CF₃ torsion in 2-(trifluoromethyl)pyrrole: the A–E splitting

The CF₃ group of 2-(trifluoromethyl)pyrrole (SMILES FC(F)(F)c1ccc[nH]1) turns about its C–C bond. In cm⁻¹, on 2π-periodic functions,

H = −0.486 d²/dφ² + V, V = 88(1 − cos 3φ)/2 − 57(1 − cos 6φ)/2.

V was fitted to MP2/def2-TZVP energies along a relaxed scan, and F = 0.486 comes from the reduced moment of inertia; the rounded numbers define H.

H mixes the waves exp(imφ) only within a class of m modulo 3. Let E_A and E_E be the lowest levels for m ≡ 0 and m ≡ 1, and bound δ = E_E − E_A. All claims are about this model, not about experiment.

Bounds, including derived ones, are rounded outwards (lower ones down, upper ones up). Widths, ratios and the difference of two Ritz values come from the printed numbers.

With c = cos 3φ, V = −13 − 44c + 57c² ≥ −21.5. The positive function exp(bc) has local energy Hψ/ψ = V + 4.374(bc − b²(1 − c²)). At b = 0.2 that is −13.17496 − 43.1252c + 57.17496c², least at c = 0.377, so by Barta's inequality both levels are at least −21.4.

In plane waves the diagonal is 0.486m² + 15.5, and m is coupled to m ± 3 by −22 and to m ± 6 by 14.25. For E_E keep the 5 waves m = −5, −2, 1, 4, 7, whose diagonal entries are 27.65, 17.444, 15.986, 23.276, 39.314. The lowest eigenvector of this block is about (0.174, 0.709, 0.655, −0.0003, −0.196), and gives E_E ≤ −8.2.

Since V ≥ −21.5 and E_E ≤ −8.2, on the omitted waves H − E_E is at least the diagonal matrix 0.486m² − 13.3, which is 17.804 at m = −8, 35.3 at m = 10, 45.506 at m = −11 and 68.834 at m = 13, and larger beyond. Eliminating them (a Schur complement) therefore takes at most Σₘ H_am H_mb/(0.486m² − 13.3) from the block, as a matrix in a and b. The corners lose 22²/17.804 + 14.25²/45.506 = 31.647 at m = −5 and 22²/35.3 + 14.25²/68.834 = 16.661 at m = 7; the off-diagonal entries beside them lose −17.6 and −8.88, and the diagonal loses 11.4 at m = −2 and 5.75 at m = 4. With −18.5 subtracted from its diagonal, the lowered block has the positive pivots 14.50, 23.21, 7.009, 9.562, 2.7. So E_E ≥ −18.5.

Keeping more waves of least |m| in each class gives (fewer than 3 do not bound δ, and are left out):

waves | E_A | E_E | δ | width/final δ | time
3 | [−196, −7] | ≤ −7.4 | no bound | – | 6 ms
5 | [−14.97, −7.99] | [−18.5, −8.2] | [−11, 7] | 75000 | 20 ms
7 | [−10.05, −9.93] | [−10.22, −9.84] | [−0.29, 0.21] | 2100 | 30 ms
9 | [−10.017, −9.953] | [−10.013, −9.960] | [−0.06, 0.06] | 500 | 50 ms
11 | [−10.0007, −9.9981] | [−10.0014, −9.9951] | [−0.0033, 0.0056] | 37 | 70 ms
13 | [−10.00010, −9.99987] | [−9.99984, −9.99969] | [0.00003, 0.00041] | 1.6 | 100 ms
15 | [−10.000066, −10.000050] | [−9.999828, −9.999796] | [0.000222, 0.000270] | 0.20 | 100 ms
17 | [−10.00006337, −10.00006314] | [−9.99982313, −9.99982298] | [0.00024001, 0.00024039] | 0.0016 | 200 ms
19 | [−10.000063349, −10.000063322] | [−9.999823121, −9.999823071] | [0.000240201, 0.000240278] | 0.00032 | 200 ms
21 | [−10.0000633468, −10.0000633466] | [−9.9998231164, −9.9998231161] | [0.0002402302, 0.0002402307] | 2.1×10⁻⁶ | 200 ms

With 3 waves the omitted floor, −9.35 at |m| = 5, is not above the rounded upper bound −7.4, so E_E has no Schur bound. Barta's bound misses E_A by 11, or 46000 times δ, and the Schur bound overtakes it with 5 waves. The two levels' brackets separate with 13 waves. The difference of two Ritz values is no bound: with 11 waves it is 0.0030. For 2-(trifluoromethyl)pyrrole the splitting is 7.2019 to 7.2020 MHz, 0.000494 of the free rotor's value 0.486 cm⁻¹.

Changing one thing at a time:

change | waves | E_A | δ | lower end/0.0002402302
cos 6φ term dropped | 17 | [9.5278, 9.5279] | [3.04978×10⁻⁶, 3.04983×10⁻⁶] | 0.0127
coefficient 88 lowered to 75 | 21 | [−13.289, −13.288] | [0.0006441, 0.0006442] | 2.68
coefficient 88 raised to 100 | 21 | [−7.4011, −7.4010] | [9.302×10⁻⁵, 9.303×10⁻⁵] | 0.387

Without the term in cos 6φ H is Mathieu's operator with q = 88/4.374 ≈ 20.1189. The deep-well formula 26.244·√(2/π)·q^(3/4)·exp(−4√q) gives 3.212×10⁻⁶, which is 1.05 times the certified 3.04978×10⁻⁶.

Gaps and ratios use the printed bounds unless stated. Intermediate decimals and uncertified values are each rounded from full precision. The final splitting is the row with 21 waves.